Power iteration with two-sided bounds for the quantum dimer model on a graph of six sites and ten bonds

The bonds ⟨ij⟩ are 1–2, 1–3, 1–4, 2–4, 2–5, 3–4, 3–5, 3–6, 4–6, 5–6. The states are the coverings of all sites by disjoint bonds. Each way of re-pairing two dimers has amplitude −t, and adds v to the energy of the covering that allows it. Enclose the lowest eigenvalue E₀ for
  (a) t = 2; v = −3
  (b) t = 1; v = −2
  (c) t = 3; v = −4
  (d) t = 2; v = 1

Bounds are rounded outwards (lower ones down, upper ones up). Percentages come from the rounded numbers as printed.

(a) No off-diagonal element is positive, so by Perron–Frobenius some ground state is nonnegative and has every symmetry. Up to the site permutation (1 6)(2 5)(3 4), the amplitudes (with their weights) are ψ₁ on [1–2 3–4 5–6] (1), ψ₂ on [1–2 3–5 4–6] (2), ψ₃ on [1–3 2–5 4–6] (1), ψ₄ on [1–4 2–5 3–6] (1). The weight w counts the configurations that share an amplitude. H is symmetric for the squared norm Σ wψ², and ⟨H⟩ = Σ wψ(Hψ)/Σ wψ². On the amplitudes, H acts as
  (Hψ)₁ = −6ψ₁ − 4ψ₂
  (Hψ)₂ = −2ψ₁ − 6ψ₂ − 2ψ₃
  (Hψ)₃ = −4ψ₂ − 9ψ₃ − 2ψ₄
  (Hψ)₄ = −2ψ₃ − 3ψ₄

For any positive ψ, E₀ lies between the least and the greatest ratio Hψ/ψ (Collatz–Wielandt), taken entry by entry. A well-chosen constant minus H amplifies the ground state. Apply −H repeatedly, removing common factors. Each row gives valid bounds, rounded outwards, with the first entry that sets each, and the best are kept:
ψ | Hψ | least ratio | greatest ratio
(1, 1, 1, 1) | (−10, −10, −15, −5) | −15.0000 (ψ₃) | −5.0000 (ψ₄)
(2, 2, 3, 1) | (−20, −22, −37, −9) | −12.3334 (ψ₃) | −9.0000 (ψ₄)
(20, 22, 37, 9) | (−208, −246, −439, −101) | −11.8649 (ψ₃) | −10.4000 (ψ₁)
(208, 246, 439, 101) | (−2232, −2770, −5137, −1181) | −11.7016 (ψ₃) | −10.7307 (ψ₁)
The last ψ has ⟨H⟩ = −4201520/367218 ≤ −11.4414.

Hence −11.7016 ≤ E₀ ≤ −11.4414, a gap of 11% of the trial energy's depth below the best unsymmetrized configuration (at −9). Numerically (uncertified) E₀ ≈ −11.4691, so the lower bound has 89% of the slack.

(b) Now
  (Hψ)₁ = −4ψ₁ − 2ψ₂
  (Hψ)₂ = −ψ₁ − 4ψ₂ − ψ₃
  (Hψ)₃ = −2ψ₂ − 6ψ₃ − ψ₄
  (Hψ)₄ = −ψ₃ − 2ψ₄

Apply −2 − H repeatedly:
ψ | Hψ | least ratio | greatest ratio
(1, 1, 1, 1) | (−6, −6, −9, −3) | −9.0000 (ψ₃) | −3.0000 (ψ₄)
(4, 4, 7, 1) | (−24, −27, −51, −9) | −9.0000 (ψ₄) | −6.0000 (ψ₁)
(16, 19, 37, 7) | (−102, −129, −267, −51) | −7.2858 (ψ₄) | −6.3750 (ψ₁)
(70, 91, 193, 37) | (−462, −627, −1377, −267) | −7.2163 (ψ₄) | −6.6000 (ψ₁)
(322, 445, 991, 193) | (−2178, −3093, −7029, −1377) | −7.1348 (ψ₄) | −6.7639 (ψ₁)
The last ψ has ⟨H⟩ = −10685586/1519064 ≤ −7.0343.

Hence −7.1348 ≤ E₀ ≤ −7.0343, a gap of 9.7% of the trial energy's depth below the best unsymmetrized configuration (at −6). Numerically E₀ ≈ −7.0386, so the lower bound has 96% of the slack.

(c) Now
  (Hψ)₁ = −8ψ₁ − 6ψ₂
  (Hψ)₂ = −3ψ₁ − 8ψ₂ − 3ψ₃
  (Hψ)₃ = −6ψ₂ − 12ψ₃ − 3ψ₄
  (Hψ)₄ = −3ψ₃ − 4ψ₄

Apply −H repeatedly:
ψ | Hψ | least ratio | greatest ratio
(1, 1, 1, 1) | (−14, −14, −21, −7) | −21.0000 (ψ₃) | −7.0000 (ψ₄)
(2, 2, 3, 1) | (−28, −31, −51, −13) | −17.0000 (ψ₃) | −13.0000 (ψ₄)
(28, 31, 51, 13) | (−410, −485, −837, −205) | −16.4118 (ψ₃) | −14.6428 (ψ₁)
(410, 485, 837, 205) | (−6190, −7621, −13569, −3331) | −16.2488 (ψ₄) | −15.0975 (ψ₁)
The last ψ has ⟨H⟩ = −21970378/1381144 ≤ −15.9073.

Hence −16.2488 ≤ E₀ ≤ −15.9073, a gap of 8.7% of the trial energy's depth below the best unsymmetrized configuration (at −12). Numerically E₀ ≈ −15.9325, so the lower bound has 93% of the slack.

(d) Now
  (Hψ)₁ = 2ψ₁ − 4ψ₂
  (Hψ)₂ = −2ψ₁ + 2ψ₂ − 2ψ₃
  (Hψ)₃ = −4ψ₂ + 3ψ₃ − 2ψ₄
  (Hψ)₄ = −2ψ₃ + ψ₄

Apply 4 − H repeatedly:
ψ | Hψ | least ratio | greatest ratio
(1, 1, 1, 1) | (−2, −2, −3, −1) | −3.0000 (ψ₃) | −1.0000 (ψ₄)
(6, 6, 7, 5) | (−12, −14, −13, −9) | −2.3334 (ψ₂) | −1.8000 (ψ₄)
(36, 38, 41, 29) | (−80, −78, −87, −53) | −2.2223 (ψ₁) | −1.8275 (ψ₄)
(224, 230, 251, 169) | (−472, −490, −505, −333) | −2.1305 (ψ₂) | −1.9704 (ψ₄)
The last ψ has ⟨H⟩ = −514160/247538 ≤ −2.0770.

Hence −2.1305 ≤ E₀ ≤ −2.0770, a gap of 1.7% of the trial energy's depth below the best unsymmetrized configuration (at 1). Numerically E₀ ≈ −2.0784, so the lower bound has 97% of the slack.